Temple's inequality for the Bose–Hubbard model on a graph of eight sites and 16 bonds

The bonds ⟨ij⟩ are 1–2, 1–3, 1–4, 2–5, 2–6, 3–4, 3–5, 3–6, 3–7, 4–5, 4–6, 4–8, 5–6, 5–7, 6–8, 7–8. N bosons have H = −Σ t(bᵢ†bⱼ + bⱼ†bᵢ) + Σ U nᵢ(nᵢ − 1)/2. Enclose the lowest eigenvalue E₀ for
  (a) N = 2; t = 1; U = 4
  (b) N = 2; t = 2 on 3–4, 3–5, 4–6, 5–6 and 1 elsewhere; U = 4 on sites 1, 2, 7, 8 and 3 elsewhere

Bounds on energies and overlaps are rounded outwards (lower ones down, upper ones up). Percentages come from the rounded numbers as printed.

(a) Use the symmetric wavefunction ψ of the N positions, labelled by the sites' occupations. A hop from a site with n bosons then carries a factor n. No off-diagonal element is positive, so by Perron–Frobenius some ground state is nonnegative and has every symmetry. Up to the site permutations (1 7 2 8)(3 5 6 4) and (1 2)(3 5)(4 6), the amplitudes (with their weights) are ψ₁ on 20000000 (4), ψ₂ on 11000000 (4), ψ₃ on 10100000 (16), ψ₄ on 10001000 (16), ψ₅ on 10000010 (8), ψ₆ on 00200000 (4), ψ₇ on 00110000 (8), ψ₈ on 00100100 (4). The weight w counts the configurations that share an amplitude, times N!/Π nᵢ!. H is symmetric for the squared norm Σ wψ², and ⟨H⟩ = Σ wψ(Hψ)/Σ wψ². On the amplitudes, H acts as
  (Hψ)₁ = 4ψ₁ − 2ψ₂ − 4ψ₃
  (Hψ)₂ = −2ψ₁ − 4ψ₄
  (Hψ)₃ = −ψ₁ − ψ₃ − 3ψ₄ − ψ₅ − ψ₆ − ψ₇
  (Hψ)₄ = −ψ₂ − 3ψ₃ − ψ₄ − ψ₅ − ψ₇ − ψ₈
  (Hψ)₅ = −2ψ₃ − 2ψ₄ − 2ψ₅
  (Hψ)₆ = −4ψ₃ + 4ψ₆ − 4ψ₇ − 2ψ₈
  (Hψ)₇ = −2ψ₃ − 2ψ₄ − 2ψ₆ − 2ψ₇ − 2ψ₈
  (Hψ)₈ = −4ψ₄ − 2ψ₆ − 4ψ₇

Delete row and column 4. What is left maps (1, 1, 2, 1, 4, 5, 5) to (−6, −2, −13, −6, −22, −32, −28), so none of its levels is below the smallest entry-by-entry ratio of the second vector to the first (Barta). By interlacing, the second level of these equations is at least β = −13/2. Then ⟨(H − E₀)(H − β)⟩ ≥ 0 gives E₀ ≥ ⟨H⟩ − σ²/(β − ⟨H⟩), for a state of variance σ² with ⟨H⟩ < β (Temple), while E₀ ≤ ⟨H⟩.

ψ = (1, 1, 2, 2, 1, 2, 3, 3) has Hψ = (−6, −10, −15, −16, −10, −18, −24, −24), and
  ⟨ψ|ψ⟩ = 4 + 4 + 64 + 64 + 8 + 16 + 72 + 36 = 268
  ⟨ψ|Hψ⟩ = −24 − 40 − 480 − 512 − 80 − 144 − 576 − 288 = −2144
  ⟨Hψ|Hψ⟩ = 144 + 400 + 3600 + 4096 + 800 + 1296 + 4608 + 2304 = 17248
So ⟨H⟩ = −2144/268 = −8 and σ² = 17248/268 − (2144/268)² ≈ 0.3582. In terms of the three sums, Temple's bound is (β⟨ψ|Hψ⟩ − ⟨Hψ|Hψ⟩)/(β⟨ψ|ψ⟩ − ⟨ψ|Hψ⟩), so E₀ ≥ [−(13/2)·(−2144) − 17248]/[−(13/2)·268 + 2144] = −552/67 ≥ −8.2389.

ψ = (4, 6, 10, 11, 7, 11, 16, 16) has Hψ = (−36, −52, −81, −86, −56, −92, −128, −130), and
  ⟨ψ|ψ⟩ = 64 + 144 + 1600 + 1936 + 392 + 484 + 2048 + 1024 = 7692
  ⟨ψ|Hψ⟩ = −576 − 1248 − 12960 − 15136 − 3136 − 4048 − 16384 − 8320 = −61808
  ⟨Hψ|Hψ⟩ = 5184 + 10816 + 104976 + 118336 + 25088 + 33856 + 131072 + 67600 = 496928
So ⟨H⟩ = −61808/7692 ≤ −8.0353 and σ² = 496928/7692 − (61808/7692)² ≈ 0.0362. Then E₀ ≥ [−(13/2)·(−61808) − 496928]/[−(13/2)·7692 + 61808] ≥ −8.0590. This state's squared overlap with the ground state is at least (β − ⟨H⟩)/(β − E₀) (Eckart), and so by the lower bound at least 0.984.

Hence −8.0590 ≤ E₀ ≤ −8.0353, a gap of 0.29% of the trial energy's depth below the best unsymmetrized configuration (at 0). Numerically (uncertified) E₀ ≈ −8.0392, so the lower bound has 84% of the slack.

(b) Now
  (Hψ)₁ = 4ψ₁ − 2ψ₂ − 4ψ₃
  (Hψ)₂ = −2ψ₁ − 4ψ₄
  (Hψ)₃ = −ψ₁ − 2ψ₃ − 4ψ₄ − ψ₅ − ψ₆ − ψ₇
  (Hψ)₄ = −ψ₂ − 4ψ₃ − 2ψ₄ − ψ₅ − ψ₇ − ψ₈
  (Hψ)₅ = −2ψ₃ − 2ψ₄ − 2ψ₅
  (Hψ)₆ = −4ψ₃ + 3ψ₆ − 8ψ₇ − 2ψ₈
  (Hψ)₇ = −2ψ₃ − 2ψ₄ − 4ψ₆ − 2ψ₇ − 4ψ₈
  (Hψ)₈ = −4ψ₄ − 2ψ₆ − 8ψ₇

Delete row and column 7. What is left maps (2, 2, 3, 3, 2, 2, 2) to (−8, −16, −24, −24, −16, −10, −16), so β = −8.

ψ = (1, 1, 2, 2, 1, 3, 4, 4) has Hψ = (−6, −10, −21, −22, −10, −39, −44, −46), and
  ⟨ψ|ψ⟩ = 4 + 4 + 64 + 64 + 8 + 36 + 128 + 64 = 372
  ⟨ψ|Hψ⟩ = −24 − 40 − 672 − 704 − 80 − 468 − 1408 − 736 = −4132
  ⟨Hψ|Hψ⟩ = 144 + 400 + 7056 + 7744 + 800 + 6084 + 15488 + 8464 = 46180
So ⟨H⟩ = −4132/372 = −1033/93 ≤ −11.1075 and σ² = 46180/372 − (4132/372)² ≈ 0.7626. Then E₀ ≥ [−8·(−4132) − 46180]/[−8·372 + 4132] = −193/17 ≥ −11.3530.

ψ = (2, 3, 7, 7, 3, 13, 16, 16) has Hψ = (−26, −32, −76, −80, −34, −149, −176, −182), and
  ⟨ψ|ψ⟩ = 16 + 36 + 784 + 784 + 72 + 676 + 2048 + 1024 = 5440
  ⟨ψ|Hψ⟩ = −208 − 384 − 8512 − 8960 − 816 − 7748 − 22528 − 11648 = −60804
  ⟨Hψ|Hψ⟩ = 2704 + 4096 + 92416 + 102400 + 9248 + 88804 + 247808 + 132496 = 679972
So ⟨H⟩ = −60804/5440 ≤ −11.1772 and σ² = 679972/5440 − (60804/5440)² ≈ 0.0649. Then E₀ ≥ [−8·(−60804) − 679972]/[−8·5440 + 60804] ≥ −11.1977. This state's squared overlap with the ground state is at least 0.993.

Hence −11.1977 ≤ E₀ ≤ −11.1772, a gap of 0.18% of the trial energy's depth below the best unsymmetrized configuration (at 0). Numerically E₀ ≈ −11.1812, so the lower bound has 80% of the slack.